A lower bound worked in full for BrF⁺ at 2 Å, (5e, 4o)

The bond is stretched from 1.69 to 2 Å. H is the Coulomb Hamiltonian of 5 electrons in the 4 natural orbitals of a ²B₂ CASSCF/cc-pVDZ solution, with 19 inner orbitals (10 a₁, 1 a₂, 4 b₁, 4 b₂) kept full.

Orbitals (C2v labels; main atomic weights):
1 (b₁): π*; F 2p 59%, Br 4p 41%
2 (a₁): σ; F 2p 54%, Br 4p 43%
3 (b₂): Br 4pπ
4 (a₁): σ*; Br 4p 52%, F 2p 44%

With E_pq = Σ_σ a†_pσ a_qσ, and leaving out the constant energy of the nuclei and inner orbitals, H = Σ h_pq E_pq + ½ Σ (pq|rs)(E_pq E_rs − δ_qr E_ps). The integrals below, rounded to whole millihartrees (mEh), define this finite model, whose lower bounds say nothing about the continuum. Those not related to them by permutation symmetry are zero.
h₁₁ = −2662, h₂₂ = −2697, h₃₃ = −2189, h₄₄ = −2454, h₂₄ = 293
(11|11) = 533, (22|22) = 525, (33|33) = 495, (44|44) = 547, (11|22) = 480, (11|33) = 328, (11|44) = 491, (22|33) = 344, (22|44) = 527, (33|44) = 365
(12|12) = 20, (13|13) = 12, (14|14) = 23, (23|23) = 14, (24|24) = 219, (34|34) = 18
(11|24) = −131, (12|14) = −9, (22|24) = −121, (23|34) = 13, (24|33) = 92, (24|44) = −113

Enclose its lowest doublet energy E by a trial state and a certificate short enough to check.

Energy bounds are rounded outwards (lower ones down, upper ones up), and floors on eigenvalues and the certificate's constant are rounded down. Gaps come from the printed energies.

The determinant Φ with occupations |2210⟩ has E₀ = 2h₁₁ + 2h₂₂ + h₃₃ + (11|11) + (22|22) + 4(11|22) + 2(11|33) + 2(22|33) − 2(12|12) − (13|13) − (23|23) = −8651. These orthogonal functions have its spin:
E₄₂²Φ/2, with coupling to Φ (24|24) = 219, lies −2h₂₂ + 2h₄₄ − (22|22) + (44|44) − 4(11|22) + 4(11|44) − 2(22|33) + 2(33|44) + 2(12|12) − 2(14|14) + (23|23) − (34|34) = 584 above it
On Φ and these, H − E₀ has the lower triangle [0; 219, 584]. The coefficients 1, −0.33 give E ≤ −8651 − 80.9424/1.1089 ≤ −8723.99. Full CI, which is numerically exact, gives E ≤ −8727.017, so the correlation energy E₀ − E is 76.017 mEh.

On 5 electrons, H is a sum over pairs of K = (h + h′)/4 + v, where h and h′ act on the pair's two electrons and v is their repulsion. A doublet has on average 4 singlet and 6 triplet pairs. Each costs at least K's lowest eigenvalue for its spin (the D condition). The normalized pair 11 has 2×(−2662)/4 + 533 = −798.0, and 12 has (−2662 − 2697)/4 + 480 ± 20. Here are K's blocks, as rounded lower triangles, each with a floor on its eigenvalues that was proved by exact elimination.
Singlet 11, 22, 24, 33, 44: [−798.0; 20.0, −823.5; −12.7, −67.5, −541.8; 12.0, 14.0, 18.4, −599.5; 23.0, 219.0, −56.2, 18.0, −680.0] ≥ −983.4
Singlet 12, 14: [−839.8; −66.8, −765.0] ≥ −879.0
Singlet 13: at least −872.8
Singlet 23, 34: [−863.5; 178.3, −777.8] ≥ −1004.1
Triplet 12, 14: [−879.8; −48.8, −811.0] ≥ −905.2
Triplet 13: at least −896.8
Triplet 23, 34: [−891.5; −152.3, −813.8] ≥ −1009.9
Triplet 24: at least −979.8
So E ≥ −4×1004.1 − 6×1009.9 = −10075.8, a gap of 1774% of the correlation energy.

Holes give the Q condition. The full shell has the Fock elements F₁₁ = −2662 + 533 + 2×480 − 20 + 2×328 − 12 + 2×491 − 23 = 414, F₂₂ = −2697 + 525 + 2×480 − 20 + 2×344 − 14 + 2×527 − 219 = 277, F₃₃ = −2189 + 495 + 2×328 − 12 + 2×344 − 14 + 2×365 − 18 = 336, F₄₄ = −2454 + 547 + 2×491 − 23 + 2×527 − 219 + 2×365 − 18 = 599 and F₂₄ = −23, and the energy tr(h + F) = −8376. Its 3 holes have −F for h and the same repulsion, and form 1.5 singlet and 1.5 triplet pairs.
Singlet 11, 22, 24, 33, 44: [119.0; 20.0, 248.0; −12.7, −154.9, 308.0; 12.0, 14.0, 18.4, 159.0; 23.0, 219.0, −143.5, 18.0, −52.0] ≥ −175.7
Singlet 12, 14: [154.5; −128.5, 7.5] ≥ −67.1
Singlet 13: −35.0
Singlet 23, 34: [51.5; 116.5, −84.5] ≥ −151.4
Triplet 12, 14: [114.5; −110.5, −38.5] ≥ −96.4
Triplet 13: −59.0
Triplet 23, 34: [23.5; −90.5, −120.5] ≥ −164.2
Triplet 24: −130.0
So E ≥ −8376 − 1.5×175.7 − 1.5×164.2 ≥ −8885.9, a gap of 209%.

Subtracting squares first does better. Let γ_pq = ⟨E_pq⟩ and Γ_pq,rs = Σ_στ ⟨a†_pσ a†_qτ a_sτ a_rσ⟩ = Γ_qp,sr = Γ_rs,pq in a real state, so that ⟨H⟩ = Σ h_pq γ_pq + ½ Σ (pr|qs) Γ_pq,rs. ‖B‖² is ⟨B†B⟩ summed over any spin components, P†_pq = a†_p↑a†_q↓ + a†_q↑a†_p↓ (one term if p = q), and σ_pq = a†_p σ a_q with Pauli's matrices.
s₁ = ‖E₂₄ + 0.89E₃₃ + 0.35E₄₂ − 0.88‖² = 0.7744 + 0.1225γ₂₂ − 0.7743γ₃₃ + γ₄₄ − 2.376γ₂₄ + 1.1225Γ₂₄,₄₂ + 0.7921Γ₃₃,₃₃ + 0.7Γ₂₂,₄₄ + 2.403Γ₂₃,₄₃
s₂ = ‖σ₂₄ − 0.34σ₄₂ − 0.09σ₃₃‖² = 0.3468γ₂₂ + 0.0243γ₃₃ + 3γ₄₄ − 2.2312Γ₂₄,₂₄ − 1.1156Γ₂₄,₄₂ − 0.0243Γ₃₃,₃₃ + 2.04Γ₂₂,₄₄ + 0.2376Γ₂₃,₃₄ + 0.1188Γ₂₃,₄₃
s₃ = ‖P†₁₁ + 0.3P†₂₂ + 0.23P†₄₄‖² = 1.1429 − γ₁₁ − 0.09γ₂₂ − 0.0529γ₄₄ + 0.5Γ₁₁,₁₁ + 0.045Γ₂₂,₂₂ + 0.02645Γ₄₄,₄₄ + 0.3Γ₁₁,₂₂ + 0.23Γ₁₁,₄₄ + 0.069Γ₂₂,₄₄
s₄ = ‖P†₂₄ − 0.16P†₁₁‖² = 2.0256 − 0.0256γ₁₁ − γ₂₂ − γ₄₄ + 0.0128Γ₁₁,₁₁ + Γ₂₄,₂₄ + Γ₂₄,₄₂ − 0.32Γ₁₁,₂₄
s₅ = ‖P†₁₄ − 0.85P†₁₂‖² = 3.445 − 1.7225γ₁₁ − 0.7225γ₂₂ − γ₄₄ + 1.7γ₂₄ + 0.7225Γ₁₂,₁₂ + 0.7225Γ₁₂,₂₁ + Γ₁₄,₁₄ + Γ₁₄,₄₁ − 1.7Γ₁₂,₁₄ − 1.7Γ₁₂,₄₁
s₆ = ‖P†₂₂ − 0.36P†₁₁ + 0.29P†₄₄‖² = 1.2137 − 0.1296γ₁₁ − γ₂₂ − 0.0841γ₄₄ + 0.0648Γ₁₁,₁₁ + 0.5Γ₂₂,₂₂ + 0.04205Γ₄₄,₄₄ − 0.36Γ₁₁,₂₂ − 0.1044Γ₁₁,₄₄ + 0.29Γ₂₂,₄₄
s₇ = ‖P†₁₂ + 0.85P†₁₄‖² = 3.445 − 1.7225γ₁₁ − γ₂₂ − 0.7225γ₄₄ − 1.7γ₂₄ + Γ₁₂,₁₂ + Γ₁₂,₂₁ + 0.7225Γ₁₄,₁₄ + 0.7225Γ₁₄,₄₁ + 1.7Γ₁₂,₁₄ + 1.7Γ₁₂,₄₁
s₈ = ‖P†₁₃‖² = 2 − γ₁₁ − γ₃₃ + Γ₁₃,₁₃ + Γ₁₃,₃₁
s₉ = ‖E₂₃ + 0.65E₃₄ + 0.32E₃₂ + 0.19E₄₃‖² = 0.1024γ₂₂ + 1.0361γ₃₃ + 0.4225γ₄₄ + 0.416γ₂₄ + 1.1024Γ₂₃,₃₂ + 0.4586Γ₃₄,₄₃ + 0.64Γ₂₂,₃₃ + 0.796Γ₂₃,₃₄ + 1.4216Γ₂₄,₃₃ + 0.247Γ₃₃,₄₄
s₁₀ = ‖P†₃₃ + 0.55P†₁₁‖² = 1.3025 − 0.3025γ₁₁ − γ₃₃ + 0.15125Γ₁₁,₁₁ + 0.5Γ₃₃,₃₃ + 0.55Γ₁₁,₃₃

In ⟨H⟩ − 173s₁ − 34s₂ − 95s₃ − 62.6s₄ − 19.4s₅ − 27s₆ − 8.5s₇ − 14.4s₈ − 14s₉ − 20s₁₀, these coefficients change:
constant: −0.7744×173 − 1.1429×95 − 2.0256×62.6 − 3.445×19.4 − 1.2137×27 − 3.445×8.5 − 2×14.4 − 1.3025×20 ≥ −553.09
γ₁₁: −2662 + 95 + 0.0256×62.6 + 1.7225×19.4 + 0.1296×27 + 1.7225×8.5 + 14.4 + 0.3025×20 ≈ −2493.39
γ₂₂: −2697 − 0.1225×173 − 0.3468×34 + 0.09×95 + 62.6 + 0.7225×19.4 + 27 + 8.5 − 0.1024×14 ≈ −2610.75
γ₃₃: −2189 + 0.7743×173 − 0.0243×34 + 14.4 − 1.0361×14 + 20 ≈ −2035.98
γ₄₄: −2454 − 173 − 3×34 + 0.0529×95 + 62.6 + 19.4 + 0.0841×27 + 0.7225×8.5 − 0.4225×14 ≈ −2639.48
γ₂₄: 586 + 2.376×173 − 1.7×19.4 + 1.7×8.5 − 0.416×14 ≈ 972.69
Γ₁₁,₁₁: 266.5 − 0.5×95 − 0.0128×62.6 − 0.0648×27 − 0.15125×20 ≈ 213.42
Γ₁₂,₁₂: 480 − 0.7225×19.4 − 8.5 ≈ 457.48
Γ₁₂,₂₁: 20 − 0.7225×19.4 − 8.5 ≈ −2.52
Γ₁₃,₁₃: 328 − 14.4 = 313.6
Γ₁₃,₃₁: 12 − 14.4 = −2.4
Γ₁₄,₁₄: 491 − 19.4 − 0.7225×8.5 ≈ 465.46
Γ₁₄,₄₁: 23 − 19.4 − 0.7225×8.5 ≈ −2.54
Γ₂₂,₂₂: 262.5 − 0.045×95 − 0.5×27 ≈ 244.73
Γ₂₃,₃₂: 14 − 1.1024×14 ≈ −1.43
Γ₂₄,₂₄: 527 + 2.2312×34 − 62.6 ≈ 540.26
Γ₂₄,₄₂: 219 − 1.1225×173 + 1.1156×34 − 62.6 ≈ 0.14
Γ₃₃,₃₃: 247.5 − 0.7921×173 + 0.0243×34 − 0.5×20 ≈ 101.29
Γ₃₄,₄₃: 18 − 0.4586×14 ≈ 11.58
Γ₄₄,₄₄: 273.5 − 0.02645×95 − 0.04205×27 ≈ 269.85
Γ₁₁,₂₂: 20 − 0.3×95 + 0.36×27 = 1.22
Γ₁₁,₂₄: −18 + 0.32×62.6 ≈ 2.03
Γ₁₁,₃₃: 12 − 0.55×20 = 1
Γ₁₁,₄₄: 23 − 0.23×95 + 0.1044×27 ≈ 3.97
Γ₁₂,₁₄: −262 + 1.7×19.4 − 1.7×8.5 = −243.47
Γ₁₂,₄₁: −18 + 1.7×19.4 − 1.7×8.5 = 0.53
Γ₂₂,₃₃: 14 − 0.64×14 = 5.04
Γ₂₂,₄₄: 219 − 0.7×173 − 2.04×34 − 0.069×95 − 0.29×27 ≈ 14.16
Γ₂₃,₃₄: 26 − 0.2376×34 − 0.796×14 ≈ 6.78
Γ₂₃,₄₃: 184 − 2.403×173 − 0.1188×34 ≈ −235.76
Γ₂₄,₃₃: 26 − 1.4216×14 ≈ 6.1
Γ₃₃,₄₄: 18 − 0.247×14 ≈ 14.54
Sharing each, unrounded, among its equal moments gives new integrals, and a new K.
Singlet 11, 22, 24, 33, 44: [−819.85; 1.22, −815.93; 1.44, 0.83, −772.16; 1.00, 5.04, 4.31, −815.40; 3.97, 14.16, 12.14, 14.54, −780.03] ≥ −821.09
Singlet 12, 14: [−821.07; 0.12, −820.30] ≥ −821.09
Singlet 13: at least −821.15
Singlet 23, 34: [−819.12; 7.10, −792.28] ≥ −820.89
Triplet 12, 14: [−816.04; −0.41, −815.22] ≥ −816.21
Triplet 13: at least −816.35
Triplet 23, 34: [−816.25; −0.32, −815.44] ≥ −816.37
Triplet 24: at least −772.44
So E ≥ −553.09 − 4×821.15 − 6×816.37 = −8735.91, a gap of 12%, and with the short trial state −8735.91 ≤ E ≤ −8723.99.

What each square buys, with the weights optimized afresh each time:
square | E ≥ with those up to it | E ≥ with all but it
s₁ | −9059 | −9679
s₂ | −8895.7 | −8867.1
s₃ | −8831.8 | −8815.5
s₄ | −8792.3 | −8794.1
s₅ | −8768.7 | −8769.7
s₆ | −8754.8 | −8758.5
s₇ | −8751.8 | −8751.9
s₈ | −8749.6 | −8747.9
s₉ | −8744.8 | −8749.6
s₁₀ | −8734.2 | −8744.8

A semidefinite program over all squares of aa, a†a† and a†a (DQG) certifies −8729.82 (a gap of 3.7%, in 0.02 s). Adding T1 and T2′, the sums of two squares of cubic operators whose three-electron terms cancel, gives −8727.018 (exact but for rounding).